Choosing moments to bound the energy of an 11-site piece of the triangular lattice in the Hubbard model

The sites, with one orbital each, lie on a triangular grid:

 1   2
   3       4   5
 6   7   8   9
  10  11

The 17 nearest-neighbour bonds are 1–2–3, 4–5, 6–7–8–9, 10–11, 1–3, 3–6, 3–7, 4–8, 4–9, 5–9, 6–10, 7–10, 7–11 and 8–11. The Hamiltonian is H = −t Σ hᵢⱼ + U Σ nᵢ↑nᵢ↓, where hᵢⱼ = Σσ (c†ᵢσ cⱼσ + h.c.) hops along a bond. Here t = 1 and U = 8, so energies are in units of t.

E₀ is the lowest energy of this finite lattice model with nine electrons. Which of nine families of constraints raise a lower bound on it most?

Bounds are rounded outwards (lower ones down, upper ones up). Unless stated otherwise, gaps and percentages come from the printed numbers.

The one-electron levels are −3.437, −2.503, −1.812, −0.546, 0.159, 0.821, 1 (twice), 1.541, 1.638 and 2.140, so nine free electrons leave an open shell, with one in the orbital at 0.159, at a total of −16.44. With the interaction, the best determinant found gives E₀ ≤ −6.804, and a Lanczos vector of spin 1/2 over 152,460 determinants gives E₀ ≤ −9.015. Their difference, 2.211, serves as the correlation energy.

A ground state chosen with total Sᶻ = ½ makes the matrix ⟨A†B⟩ positive semidefinite for A, B in any list of operators, and has ⟨A†(Σnᵢ − 9)⟩ = ⟨A†(Sᶻ − ½)⟩ = 0, so the least ⟨H⟩ under these conditions is a lower bound. The first list has 1, cᵢσ, nᵢ, nᵢ↑nᵢ↓, cᵢ↑cᵢ↓, the spins Sᵢ and their adjoints. Averaging over the four permutations of the sites that preserve H leaves 515 unknown moments, and the bound is −16.439, which up to rounding is no better than dropping the interaction. No state has the optimal moments found. They make site 6 empty, single and double with probabilities p₀ = 0.000, p₁ = 1.000 and p₂ = 0.000, for which Cauchy–Schwarz limits √(⟨h₃₆⟩² + ⟨h₆₇⟩² + ⟨h₆,₁₀⟩²) to √(8p₁)(√p₀ + √p₂) = 0.00, yet they have √(1.014² + 0.962² + 0.910²) = 1.67.

At site 4 the equations of motion are
  [c₄↑, H] = −c₅↑ − c₈↑ − c₉↑ + 8n₄↓c₄↑,
  [n₄↓c₄↑, H] = 8n₄↓c₄↑ − (n₄↓c₅↑ − S⁻₄c₅↓ + c†₅↓c₄↑c₄↓) − (n₄↓c₈↑ − S⁻₄c₈↓ + c†₈↓c₄↑c₄↓) − (n₄↓c₉↑ − S⁻₄c₉↓ + c†₉↓c₄↑c₄↓).
They suggest some of these nine candidates, each taken together with adjoints, spin-rotated images and i ↔ j:
- Hubbard operators: nᵢ↓cᵢ↑ on the 11 sites
- bond hops: c†ᵢσ cⱼσ′ on the 17 bonds
- spin-dressed electrons: Sᶻᵢcⱼ↑ + S⁻ᵢcⱼ↓ on the 17 bonds
- charge-dressed electrons: nᵢcⱼ↑ on the 17 bonds
- electron triples: cᵢ↑cᵢ↓cⱼ↑ on the 17 bonds
- distant spin dressings: Sᶻᵢcₖ↑ + S⁻ᵢcₖ↓ on the 15 pairs i, k two bonds apart
- distant pair dressings: c†ₖ↓cᵢ↑cᵢ↓ on the 15 pairs i, k two bonds apart
- three-site density matrices: ρ ⪰ 0 on the 26 connected triples
- stationarity conditions: ⟨[H, A†B]⟩ = 0, true of any eigenstate, for A and B of the form cᵢ↑ or nᵢ↓cᵢ↑

Each round tries every candidate left. The table gives the share of the remaining gap that it closes, and the best is kept. A row ends when its family is kept, and too large means over 3500 moments. We stop after three rounds. Figures for sets whose bounds aren't printed use unrounded values.

candidate | round 1 | round 2 | round 3
Hubbard operators | 79%
bond hops | 65% | 18% | 7%
spin-dressed electrons | <0.1% | 58%
charge-dressed electrons | 27% | 17% | too large
electron triples | 0% | 0% | 0.1%
distant spin dressings | 0% | 35% | too large
distant pair dressings | 2% | 9% | too large
three-site density matrices | too large | too large | too large
stationarity conditions | 0% | 2% | 1%

round | added | moments | largest block | seconds for the kept set | E₀ ≥ | gap/correlation energy
1 | Hubbard operators | 739 | 26 | 0.3 | −10.539 | 69%
2 | spin-dressed electrons | 2129 | 44 | 4.9 | −9.651 | 29%
3 | bond hops | 3470 | 78 | 15 | −9.607 | 27%

The spin-dressed electrons work together with the Hubbard operators: they raise the bound by under 0.001 in round 1, but by 0.888 in round 2. Once the Hubbard operators are in, the gain from bond hops falls from 4.821 to 0.277. Leaving one family out of the final set multiplies its gap by 3.5 (Hubbard operators), 2.1 (spin-dressed electrons) and 1.07 (bond hops).

Here are some uncertified moments of the optima found, beside the symmetry-averaged trial state's. Spin correlations are left out where the energy needn't fix them yet.

moment | round 1 | round 2 | round 3 | trial state
⟨n₁⟩ | 0.887 | 0.869 | 0.867 | 0.914
⟨n₃⟩ | 0.752 | 0.792 | 0.792 | 0.813
⟨n₄⟩ | 0.845 | 0.727 | 0.727 | 0.684
⟨n₅⟩ | 0.847 | 0.865 | 0.868 | 0.804
⟨n₆⟩ | 0.803 | 0.848 | 0.848 | 0.856
⟨n₇⟩ | 0.733 | 0.739 | 0.740 | 0.736
⟨n₈⟩ | 0.782 | 0.826 | 0.823 | 0.814
⟨n₁↑n₁↓⟩ | 0.029 | 0.027 | 0.027 | 0.029
⟨n₃↑n₃↓⟩ | 0.031 | 0.037 | 0.037 | 0.043
⟨n₄↑n₄↓⟩ | 0.035 | 0.025 | 0.026 | 0.026
⟨n₅↑n₅↓⟩ | 0.021 | 0.024 | 0.024 | 0.022
⟨n₆↑n₆↓⟩ | 0.022 | 0.031 | 0.031 | 0.035
⟨n₇↑n₇↓⟩ | 0.035 | 0.036 | 0.036 | 0.041
⟨n₈↑n₈↓⟩ | 0.024 | 0.038 | 0.038 | 0.040
⟨h₁₂⟩ | 0.917 | 0.950 | 0.962 | 0.977
⟨h₁₃⟩ | 0.792 | 0.681 | 0.675 | 0.531
⟨h₃₆⟩ | 0.735 | 0.770 | 0.770 | 0.823
⟨h₃₇⟩ | 0.714 | 0.673 | 0.672 | 0.743
⟨h₄₅⟩ | 0.849 | 0.739 | 0.727 | 0.802
⟨h₄₈⟩ | 0.741 | 0.669 | 0.671 | 0.645
⟨h₄₉⟩ | 0.742 | 1.049 | 1.057 | 1.098
⟨S₁·S₂⟩ | – | −0.458 | −0.471 | −0.579
⟨S₁·S₃⟩ | – | −0.129 | −0.122 | −0.054
⟨S₃·S₆⟩ | – | −0.216 | −0.207 | −0.273
⟨S₃·S₇⟩ | – | −0.080 | −0.075 | −0.078
⟨S₄·S₅⟩ | – | −0.183 | −0.172 | −0.162
⟨S₄·S₈⟩ | – | −0.140 | −0.129 | −0.099

With the multipliers checked in interval arithmetic, the families kept give −9.607 ≤ E₀ ≤ −9.015. For other values of U, here is the bracket with the first list and Hubbard operators, and the share of it that one more family closes. Families that would need 1800 moments or more in the original model are left out.

U | −8 | −2 | 1 | 2 | 4 | 16
E₀ ≤ | −39.051 | −20.687 | −14.733 | −13.304 | −11.207 | −7.395
E₀ ≥ | −41.080 | −21.206 | −14.885 | −13.774 | −12.264 | −9.041
electron triples | 0% | 0% | 0% | 0% | 0% | 0%
distant pair dressings | 11% | 16% | 16% | 12% | 10% | 8%
stationarity conditions | 1% | 0.4% | 1% | 1% | 2% | 3%